Completing the square for a linear-plus-quadratic potential in two dimensions

(a) A particle in two dimensions has H = −∇² + V with V = 2r² − r (ħ²/2m = 1). E₀ is its lowest energy. Bound E₀ from below by factorizing H, and from above by a trial state.
(b) E₀ is its lowest energy with angular momentum ℓ = 2. The rest is as in (a).
(c) E₀ is its lowest energy with angular momentum ℓ = 3. The rest is as in (a).

Bounds are rounded outwards (lower ones down, upper ones up). Gaps, and the percentages by which bounds miss, come from the rounded numbers as printed.

(a) The ground state has no node, so work among radial states. Here ∇²ψ = ψ″ + ψ′/r, with weight r.

For real W(r), integrating ‖ψ′ + Wψ‖² by parts gives H = A†A + U, with A = d/dr + W and U = V + div W − W², where div W = W′ + W/r (it is enough to treat ψ that vanish near r = 0). As A†A ≥ 0, E₀ ≥ inf U, and a number lies under U if the difference can be written with no negative term.

With W = ar, U = (2 − a²)r² − r + 2a, and inf U is largest near a = 1.20. For W = 6r/5,
  div W = 12/5 and W² = 36r²/25
  U = 14r²/25 − r + 12/5
  U − 39/20 = 14r²/25 − r + 9/20 = (5/9)(r − 9/10)² + r²/225 ≥ 0
so E₀ ≥ 39/20 = 1.95.

Upper bound. The mean energy of any trial state is at least E₀. The state ψ = e^(−a²r²/2) has ⟨rⁿ⁺²⟩/⟨rⁿ⟩ = (n + 2)/(2a²) and ⟨r⟩ = √π/(2a), and kinetic energy a². So ⟨H⟩ = a² + 2/a² − √π/(2a), which has a minimum near a = 1.11, and a = 11/10 gives E₀ ≤ 121/100 + 200/121 − 5√π/11 < 2.0573.

So 1.9500 ≤ E₀ ≤ 2.0573, a gap of 4.9% of the zero-point energy (2.18). Numerically (uncertified) E₀ ≈ 2.05569. On the same scale the lower bound misses it by 4.8%, and the upper by 0.074%. In the numerical state, ⟨A†A⟩ makes up 2% of E₀ − 39/20 and ⟨U − 39/20⟩ the other 98%.

(b) Writing ψ = r²e^(2iθ)f(r) makes f a radial function in 6 dimensions, with ∇²f = f″ + 5f′/r and weight r⁵.

For real W(r), integrating ‖f′ + Wf‖² by parts gives H = A†A + U, with A = d/dr + W and U = V + div W − W², where div W = W′ + 5W/r (it is enough to treat f that vanish near r = 0).

With W = ar, U = (2 − a²)r² − r + 6a, and inf U is largest near a = 1.29. For W = 13r/10,
  div W = 39/5 and W² = 169r²/100
  U = 31r²/100 − r + 39/5
  U − 1084/155 = 31r²/100 − r + 25/31 = (31/100)(r − 50/31)² ≥ 0
so E₀ ≥ 1084/155 > 6.9935.

Upper bound. The state f = e^(−a²r²/2) has ⟨rⁿ⁺²⟩/⟨rⁿ⟩ = (n + 6)/(2a²) and ⟨r⟩ = 15√π/(16a), and kinetic energy 3a². So ⟨H⟩ = 3a² + 6/a² − 15√π/(16a), which has a minimum near a = 1.14, and a = 17/15 gives E₀ ≤ 289/75 + 1350/289 − 225√π/272 < 7.0585.

So 6.9935 ≤ E₀ ≤ 7.0585, a gap of 0.91% of the height above the bottom of the well (7.18). Numerically (uncertified) E₀ ≈ 7.05740. On the same scale the lower bound misses it by 0.89%, and the upper by 0.015%. In the numerical state, ⟨A†A⟩ makes up 1% of E₀ − 1084/155 and ⟨U − 1084/155⟩ the other 99%.

(c) Writing ψ = r³e^(3iθ)f(r) makes f a radial function in 8 dimensions, with ∇²f = f″ + 7f′/r and weight r⁷.

For real W(r), integrating ‖f′ + Wf‖² by parts gives H = A†A + U, with A = d/dr + W and U = V + div W − W², where div W = W′ + 7W/r (it is enough to treat f that vanish near r = 0).

With W = ar, U = (2 − a²)r² − r + 8a, and inf U is largest near a = 1.31. For W = 13r/10,
  div W = 52/5 and W² = 169r²/100
  U = 31r²/100 − r + 52/5
  U − 1487/155 = 31r²/100 − r + 25/31 = (31/100)(r − 50/31)² ≥ 0
so E₀ ≥ 1487/155 > 9.5935.

Upper bound. The state f = e^(−a²r²/2) has ⟨rⁿ⁺²⟩/⟨rⁿ⟩ = (n + 8)/(2a²) and ⟨r⟩ = 35√π/(32a), and kinetic energy 4a². So ⟨H⟩ = 4a² + 8/a² − 35√π/(32a), which has a minimum near a = 1.15, and a = 23/20 gives E₀ ≤ 529/100 + 3200/529 − 175√π/184 < 9.6534.

So 9.5935 ≤ E₀ ≤ 9.6534, a gap of 0.61% of the height above the bottom of the well (9.78). Numerically (uncertified) E₀ ≈ 9.65261. On the same scale the lower bound misses it by 0.60%, and the upper by 0.0081%. In the numerical state, ⟨A†A⟩ makes up 2% of E₀ − 1487/155 and ⟨U − 1487/155⟩ the other 98%.